Consistent marginals for the spin-½ Ising–Heisenberg dimerized J₁–J₂ chain

Each cell n ∈ ℤ has spins aₙ and bₙ of length ½ (ħ = 1), and

H = Σₙ [aᶻₙbᶻₙ + 1.5 bₙ·aₙ₊₁ + 0.5 (aₙ·aₙ₊₁ + bₙ·bₙ₊₁)].

Bound the ground-state energy per cell, e, by requiring a cluster's density matrix to look translation invariant.

Gaps and percentages come from the printed, rounded numbers, unless stated otherwise.

On the consecutive sites a₁, b₁, a₂, b₂, a₃ (written a₁…a₃), sharing each term equally among its copies gives

K = (1/2) (aᶻ₁bᶻ₁ + aᶻ₂bᶻ₂ + b₁·b₂) + (3/4) (b₁·a₂ + b₂·a₃) + (1/4) (a₁·a₂ + a₂·a₃),

whose translates add up to H. The sectors of K begin at −1.2092 for total Sᶻ = ±½ (10 states), −0.522 for ±3/2 (5) and 0.875 for ±5/2 (1). So e ≥ −1.2092 (bounds are verified and rounded outwards). Averaged over translations, the true state has the same reduced density matrix (marginal) on a₁b₁a₂ and a₂b₂a₃, and minimizing ⟨K⟩ under that condition raises the bound to −1.1850. To see what matters, each row below requires one more operator to have the same mean on all its copies in the cluster. Each was picked for its gain and simplicity, from up to 13 tried at that step.

operator | copies' means in the previous optimal density matrix | e ≥ | part of the full gain so far | lost if only this row is dropped (from unrounded values)
aᶻₙbᶻₙ | −0.034, 0.022 | −1.2017 | 31% | 25%
bₙ·aₙ₊₁ | −0.672, −0.692 | −1.1973 | 49% | 50%
aˣₙbˣₙ + aʸₙbʸₙ | 0.07, 0.16 | −1.1866 | 93% | 22%
aₙ·aₙ₊₁ | −0.155, −0.139 | −1.1852 | 99% | 6%

The multipliers of these conditions add terms that cancel between translates. Rounded, they give the certificate

K′ = −0.1 aᶻ₁bᶻ₁ + 1.1 aᶻ₂bᶻ₂ + 1.3 b₁·a₂ + 0.2 b₂·a₃ + 0.1 a₁·a₂ + 0.4 a₂·a₃ + 0.5 b₁·b₂ − 0.5 (aˣ₁bˣ₁ + aʸ₁bʸ₁) + 0.5 (aˣ₂bˣ₂ + aʸ₂bʸ₂).

The sectors of K′ begin at −1.18531 for total Sᶻ = ±½, −1.029 for ±3/2 and 0.875 for ±5/2. So e ≥ −1.1854. The last row's −1.1852 uses the multipliers before rounding, and the full −1.1850 uses all the conditions, in separate certificates.

Matrix-product states of bond dimension χ give e ≤ −1.149 (χ = 2), −1.1741 (χ = 4) and −1.17506 (χ = 8 to 32). The best product state found has −0.62500, so the correlation energy is about 0.55006. The table's three lower bounds impose no condition, equal means for the terms of H, and equal marginals. The gap from the third to −1.17506 is given relative to the correlation energy.

best cluster tried of each length | states | no condition | terms of H | marginals | gap | time
a₁…b₂ | 16 | −1.245 | −1.245 | −1.245 | 13% | 0.4 s
a₁…a₃ | 32 | −1.2092 | −1.191 | −1.1850 | 1.8% | 0.06 s
a₁…b₃ | 64 | −1.190 | −1.186 | −1.1849 | 1.8% | 0.07 s
a₁…a₄ | 128 | −1.193 | −1.1780 | −1.1772 | 0.39% | 0.1 s
a₁…b₄ | 256 | −1.1809 | −1.1776 | −1.1772 | 0.39% | 0.3 s
a₁…a₅ | 512 | −1.188 | −1.17588 | −1.17559 | 0.096% | 3 s

Hence −1.17559 ≤ e ≤ −1.17506. The lower bound comes from the marginals on a₁…a₅, by a separate certificate that is not printed. On a₁…a₅, operators outside H close 35% of the gap left at −1.17588.

uncertified mean | optimum on 5 spins | on 9 | trial state
aᶻₙbᶻₙ | −0.0003 | 0.001 | 0.002
bₙ·aₙ₊₁ | −0.695 | −0.709 | −0.710
aₙ·aₙ₊₁ | −0.142 | −0.114 | −0.111
bₙ·bₙ₊₁ | −0.142 | −0.114 | −0.111
aˣₙbˣₙ + aʸₙbʸₙ | 0.124 | 0.099 | 0.096

The optimum has entropy 1.01 bits on a₁…a₃ but 1.17 on a₁b₁a₂, a drop that no translation-invariant state can have. On a₁…a₅ the drop is 0.16 bits.

With coefficient g on O = aₙ·aₙ₊₁ + bₙ·bₙ₊₁, equal marginals within a₁…b₄ and freshly optimized trial states with χ ≤ 16 give:

g | e ≥ | e ≤ | product state | gap | ⟨O⟩ at the optimum | in the trial state
0.25 | −1.14132 | −1.14115 | −0.50000 | 0.027% | −0.054 | −0.053
0.5 | −1.1772 | −1.17506 | −0.62500 | 0.39% | −0.239 | −0.222
0.75 | −1.2624 | −1.2524 | −0.7500 | 2.0% | −0.442 | −0.394
1 | −1.396 | −1.369 | −0.875 | 5.5% | −0.612 | −0.534
1.5 | −1.758 | −1.682 | −1.125 | 14% | −0.808 | −0.699